Sum-rule bounds on the π polarizability of NH₂CHCHCHCHCHNH

C₅H₈N₂ is the planar all-trans zigzag NH₂–CH–CH–CH–CH–CH–NH, numbered 1 to 7 in that order. Its chain bonds lie in the yz plane at ±30° to +y, with the even atoms towards +z, and all its angles are 120°, with the zigzag continued by the H on N7. It has N1–C2 = 1.37, C2–C3 = 1.37, C3–C4 = 1.44, C4–C5 = 1.37, C5–C6 = 1.45, C6–N7 = 1.28, N–H = 1.01 and C–H = 1.09 Å. Ĥ is the Coulomb Hamiltonian of 8 π electrons (44 more are frozen) in 7 orbitals: π₁² π₂² π₃² π₄² of Hartree–Fock (RHF) in cc-pVDZ, and the 3 virtual π combinations closest to the STO-3G space. Its rounded integrals define a finite-basis problem, not the continuum one. Energies are in Eh, with totals counted from E(RHF) = −302.859 Eh. The Fock levels are π₁ −0.515 (52% on N1), π₂ −0.459 (32% on C6), π₃ −0.382, π₄ −0.260 (27% on C5), π₅ 0.186 (25% on C4), π₆ 0.323 (27% on C6) and π₇ 0.421. Percentages are uncertified weights of orbitals on atoms and, below, of vectors in excitations i → a of the RHF determinant (only the largest are listed).

ψ is the lowest of 490 ¹A′ states (in Cs). An excited state n, at ω above it, has strength s = |⟨n|Y|ψ⟩|², where Y sums the electrons' coordinates. Bound α_yy = 2Σs/ω, and likewise α_zz, in atomic units, from the sums m_k = Σsωᵏ, which are expectation values in ψ, and a sharp floor under ω. Bounds are rounded outwards. Widths are taken from the printed bounds; other table entries, intermediate steps and diagnostics use unrounded values.

Y takes ψ into 489 excited ¹A′ states, as 81% π₄ → π₅ and 5.7% π₃ → π₆. The lowest (20% π₄ → π₅) has ω ≥ Δ = 0.289. Both ψ and Δ come from an untimed diagonalization, and are then verified. The sums are m₀ = 9.11840, m₁ = 2.92421, m₂ = 0.987341 and m₃ = 0.363915. Putting every ω at Δ gives Unsöld's α_yy ≤ 2m₀/Δ = 18.237/0.289 ≈ 63.2. The mean is a₁ = m₁/m₀ = 0.32069, so by convexity α_yy ≥ 18.237/0.32069 ≈ 56.8. With the variance b₁² = m₂/m₀ − a₁² ≈ 0.00544, the worst case is a 2×2 matrix with elements a₁, b₁ and a* that has one level at Δ. That needs a* = 0.289 + 0.00544/(0.32069 − 0.289) ≈ 0.461, so α_yy ≤ 18.237/(0.32069 − 0.00544/0.4605) ≈ 59.1. From m₃ the true element is a₂ ≈ 0.6332, and 18.237/(0.32069 − 0.00544/0.6332) ≈ 58.43 is a lower bound again. In general the sums through m_2k fix k Lanczos steps, and α_yy = 2m₀/(a₁ − b₁²/(a₂ − b₂²/…)). As the derivatives of 1/ω alternate in sign, this is too low when cut off after a_k (Gauss), and too high when closed by the a* that puts a pole at Δ (Radau):
k | a_k | b_k | a* | α_yy ≥ | ≤ | width/middle
1 | 0.3207 | 0.07373 | 0.4605 | 56.8 | 59.1 | 4.0%
2 | 0.6332 | 0.2503 | 0.6517 | 58.43 | 58.72 | 0.50%
3 | 1.056 | 0.3313 | 0.5604 | 58.597 | 58.641 | 0.075%
4 | 1.183 | 0.3984 | 0.5442 | 58.6152 | 58.6221 | 0.012%

The 4 steps take 1 ms. At k = 2, Gauss puts the rounded strengths 8.683 at 0.304 and 0.436 at 0.650, and Radau 7.164 at 0.289, 1.882 at 0.419 and 0.073 at 0.898. The uncertified spectrum's main lines are 1.35 at 0.290 (20% π₄ → π₅), 6.75 at 0.299 (64% π₄ → π₅) and 0.662 at 0.490 (36% π₃ → π₆). Radau's pole at Δ gives 84% of its bound, but the real level only 16% of α_yy. The upper side has 35% of the unrounded slack. The oscillator strengths sum to 2m₁ = 5.85, against 8 active electrons.

Z takes ψ into 489 excited ¹A′ states, as 23% π₂ → π₇, 12% π₁ → π₇ and 10% π₃ → π₆. The lowest (20% π₄ → π₅) has ω ≥ Δ = 0.289. Here m₀ = 1.744, so α_zz ≤ 3.489/0.289 ≈ 12.1, and then:
k | a_k | b_k | a* | α_zz ≥ | ≤ | width/middle
1 | 0.5560 | 0.1248 | 0.3474 | 6.27 | 6.83 | 8.5%
2 | 0.5645 | 0.2726 | 0.6312 | 6.602 | 6.695 | 1.4%
3 | 0.9796 | 0.3931 | 0.7326 | 6.656 | 6.675 | 0.29%

By each table's last row, the difference α_yy − α_zz lies in [51.9402, 51.9661], and its sign is settled at k = 1. At a frequency ν < 0.289, 2/ω becomes 1/(ω − ν) + 1/(ω + ν). At k = 4, the ν² coefficient of α_yy lies in [634.2, 635.5], and α_yy(ν) in:
ν | k = 1 | k = 2 | k = 4
0.087 | [61.3, 64.6] | [63.54, 64.07] | [63.857, 63.878]
0.17 | [79.0, 88.1] | [84.4, 86.8] | [85.66, 85.84]
0.26 | [165, 288] | [213, 275] | [236, 252]

Changing C3–C4 from 1.44 Å, with new orbitals:
C3–C4 | Δ | m₀ | a₁ | b₁ | α_yy at k = 1 | at k = 4
1.30 Å | 0.272 | 10.14 | 0.2996 | 0.0746 | [67.7, 70.5] | [69.990, 70.003]
1.60 Å | 0.305 | 8.181 | 0.3443 | 0.0716 | [47.5, 49.3] | [48.8231, 48.8287]
1.70 Å | 0.315 | 7.735 | 0.3572 | 0.0691 | [43.3, 44.8] | [44.3711, 44.3757]

So α_yy falls at each step from 1.30 Å to 1.70 Å.